Weighted clusters for the spin-1/2 Heisenberg model on a modulated pyrochlore lattice, J = (0.8, 0.3, −1, 0.5)

Spins 1/2 sit on an infinite pyrochlore lattice with a periodic pattern of couplings. Its 3D cell has four sites (A1 to A4), and A4(0,0,−1) is A4 shifted by (0,0,−1) cells. Each cell's twelve bonds form four symmetry classes:
class 1, J₁ = 0.8: A1–A4(0,0,−1), A2–A3 (making dimers)
class 2, J₂ = 0.3: A1–A2, A1–A3(0,1,0), A2–A4(−1,0,−1), A3–A4 (making chains)
class 3, J₃ = −1: A1–A2(1,0,0), A1–A3, A2–A4, A3–A4(0,−1,−1) (making chains)
class 4, J₄ = 0.5: A1–A4, A2–A3(−1,1,0) (making dimers)
H = Σ J Sᵢ·Sⱼ counts each bond once, with ħ = 1. Bound the ground-state energy per site, e.

Bounds are rounded outwards (lower ones down, upper ones up). Gaps and percentages come from the printed numbers.

Let c₁, c₂, c₃, c₄ be the means of ⟨S·S⟩ over each class. Then e = 0.4 c₁ + 0.3 c₂ − c₃ + 0.25 c₄. Adding angular momenta shows −c₃ ≥ −1/4 on a bond, c₁ + c₄ ≥ −1 on a two-arm star (A1, A4, A4(0,0,−1)) and c₁ + 2c₂ ≥ −5/4 on a three-arm star (A1, A2, A3(0,1,0), A4(0,0,−1)). Multiplying by 1, 0.25 and 0.15 and summing gives e ≥ −0.6875.

Any state bounds e from above. These repeat a unit along the given cell vectors, perhaps with commuting or disjoint gates on top, so that interval arithmetic can evaluate them on the infinite lattice.
optimized unit | repeated by | e ≤
eight unentangled spins | (1,1,1) (1,−1,0) (0,0,1) | −0.4875 + 10⁻⁶
eight spins with 24 commuting gates exp(−iθSᶻSᶻ), one a bond, in local axes | (1,1,1) (1,−1,0) (0,0,1) | −0.5377
one 16-site cluster | (1,1,1) (1,−1,1) (1,−1,−1) | −0.5254
one 16-site cluster joined by two 4-site, two 3-site and one 2-site gate | (1,−1,1) (1,−1,−1) (0,2,1) | −0.5354

For Anderson's cluster bound, spread one cell's total couplings, 1.6 for c₁, 1.2 for c₂, −4 for c₃ and 1 for c₄, over the matching terms in a cluster, to make an operator W. Averaged over its symmetry copies, ⟨W⟩ = 4e in the ground state, so e ≥ λ/4 for its lowest eigenvalue λ. The weights can be tuned, and other terms added with weights that cancel over equivalent places, since neither changes that average. These are six of 47 clusters tried with tuned weights, each the best trade-off of bound and simplicity in its size range, except III, picked as a weaker contrast:
I, a class-2 bond with three of its eight neighbours: A1, A2, A3, A3(−1,1,0), A4(−1,0,−1)
II, A1 with its six neighbours and one further site: A1, A2, A3, A4, A2(1,0,0), A3(0,1,0), A4(0,0,−1), A2(0,0,−1)
III, a tetrahedron with four of its twelve neighbours: A1, A2, A3, A4, A1(−1,0,0), A4(0,−1,−1), A1(0,−1,0), A4(−1,0,−1)
IV, A1 with its six neighbours and four further sites: A1, A2, A3, A4, A2(1,0,0), A3(0,1,0), A4(0,0,−1), A2(0,0,−1), A3(0,0,−1), A1(0,0,−1), A2(0,1,0)
V, a class-3 bond with its eight neighbours and three further sites: A1, A2(1,0,0), A3(0,1,0), A4(0,0,−1), A3, A4, A2, A3(1,0,0), A4(1,0,0), A1(1,0,0), A1(1,0,1), A3(1,1,1), A2(2,0,1)
VI, A1 with its six neighbours and seven further sites: A1, A2, A3, A4, A2(1,0,0), A3(0,1,0), A4(0,0,−1), A2(0,0,−1), A3(0,0,−1), A1(0,0,−1), A2(0,1,0), A4(0,1,0), A1(0,1,0), A3(1,0,0)

The table has certified lower bounds on e, with the number of free weights in brackets. The gap is from a row's best bound to the best trial state's energy, relative to that energy's magnitude, 0.5377.
cluster | sites | bonds by class | equal weights | tuned weights | added pair terms | added four-site terms | gap | seconds
I | 5 | 1+2+2+1 | −0.6222 | −0.6167 (2) | none free | none free | 15% | <0.1
II | 8 | 2+4+5+2 | −0.6403 | −0.6007 (9) | −0.5967 (12) | −0.5965 (33) | 11% | 0.4
III | 8 | 3+4+4+1 | −0.6962 | −0.6691 (3) | none free | none free | 24% | 0.2
IV | 11 | 4+6+6+3 | −0.6281 | −0.5870 (15) | −0.5866 (30) | not run | 9.1% | 2
V | 13 | 4+8+8+4 | −0.6143 | −0.5779 (20) | −0.5731 (49) | not run | 6.6% | 29
VI | 14 | 5+8+8+4 | −0.6329 | −0.5794 (21) | −0.5779 (53) | not run | 7.5% | 32
On V, tuned weights close 48% of the gap from −0.6143 and added pair terms 6.3%. The 5 sites of I beat the 8 of III by 0.0524.

Number the sites of II from 1 to 8. Each row's terms share its weight evenly.
for | terms | equal weight | mean in a ground state of that W | tuned weight
c₁ | 1–7 | 0.8 | −0.423 | 1.48
c₁ | 2–3 | 0.8 | −0.576 | 0.12
c₂ | 1–2 | 0.3 | −0.288 | 0.56
c₂ | 1–6 | 0.3 | −0.316 | 0.73
c₂ | 3–4 | 0.3 | −0.370 | −0.09
c₂ | 5–7 | 0.3 | −0.370 | 0
c₃ | 1–3 | −0.8 | 0.207 | −1.8
c₃ | 1–5 | −0.8 | 0.227 | −0.01
c₃ | 2–4 | −0.8 | 0.235 | 0.39
c₃ | 6–7 | −0.8 | 0.240 | 0.49
c₃ | 7–8 | −0.8 | 0.215 | −3.07
c₄ | 1–4 | 0.5 | −0.387 | 1
c₄ | 5–6 | 0.5 | −0.532 | 0
Equal weights let c₁ be −0.576 on 2–3 but −0.423 on the equivalent 1–7. Tuning gives these two terms the weights 0.12 and 1.5, and both means become −0.427 in a mixture of the tuned W's lowest states. For total Sᶻ = 0, 1, 2, 3, 4, W's lowest levels are −2.4036, −2.4028, −2.3990, −1.9246, −0.0500. With these rounded weights, interval Cholesky factorization proves W ≥ −2.4037, so e ≥ −0.6010. The table's −0.6007 comes from a separate certificate, with the weights tuned to seven decimals.

That optimum still tells apart operators that the lattice makes equivalent. Added terms equalize the set below, the best of up to four tried, using one of the three further free weights.
added terms | mean beforehand | weight
S·S on 1–8 | −0.273 | 0.566
S·S on 3–7 | −0.336 | −0.566
The 13 earlier weights are now 1.472, 0.128, 0.581, 0.75, −0.133, 0.002, −4.836, 0.006, 0.365, 0.406, 0.059, 0.998, 0.002. With this rounding, W ≥ −2.3872, so e ≥ −0.5968, a gain of 0.0042. The table's −0.5967 comes from a separate certificate, with all twelve free weights tuned to seven decimals.

The best lower bound is the table's entry for V with added pair terms, whose certificate isn't printed. So −0.5731 ≤ e ≤ −0.5377, which is 0.0502 to 0.0856 below the unentangled state's −0.4875. Quantum Monte Carlo on 864 sites at temperature 1/40 gives an uncertified −0.5462 ± 0.0001, 76% of the way from the lower bound to the upper.
uncertified mean | optimum of cluster V | best trial state | difference × coefficient in e
c₁ | −0.4114 | −0.3709 | 0.0162
c₂ | −0.3008 | −0.2820 | 0.0056
c₃ | 0.2344 | 0.2292 | 0.0052
c₄ | −0.3354 | −0.3021 | 0.0083
The last column adds up to 0.0353, which differs from cluster V's gap of 0.0354 owing to rounding.

Retuning cluster V, without added terms, at other values of J₂ gives these bounds, beside its uncertified means:
J₂ | e ≥ | c₁ | c₂ | c₃ | c₄
−0.3 | −0.4280 | −0.51 | −0.19 | 0.19 | −0.36
−0.1 | −0.4707 | −0.49 | −0.23 | 0.21 | −0.35
0.1 | −0.5209 | −0.46 | −0.27 | 0.23 | −0.35
0.5 | −0.6407 | −0.40 | −0.33 | 0.24 | −0.33
0.7 | −0.7085 | −0.37 | −0.35 | 0.24 | −0.31
1.1 | −0.8561 | −0.33 | −0.39 | 0.23 | −0.29
Used as a trial state at another J₂, the original ground state has energy e + (c₂)(J₂ − 0.3), which can't be below that row's bound. Since e ≤ −0.5377, J₂ = 1.1 gives c₂ ≥ (−0.8561 + 0.5377)/0.8 ≥ −0.398 and J₂ = −0.3 gives c₂ ≤ (−0.4280 + 0.5377)/(−0.6) ≤ −0.182.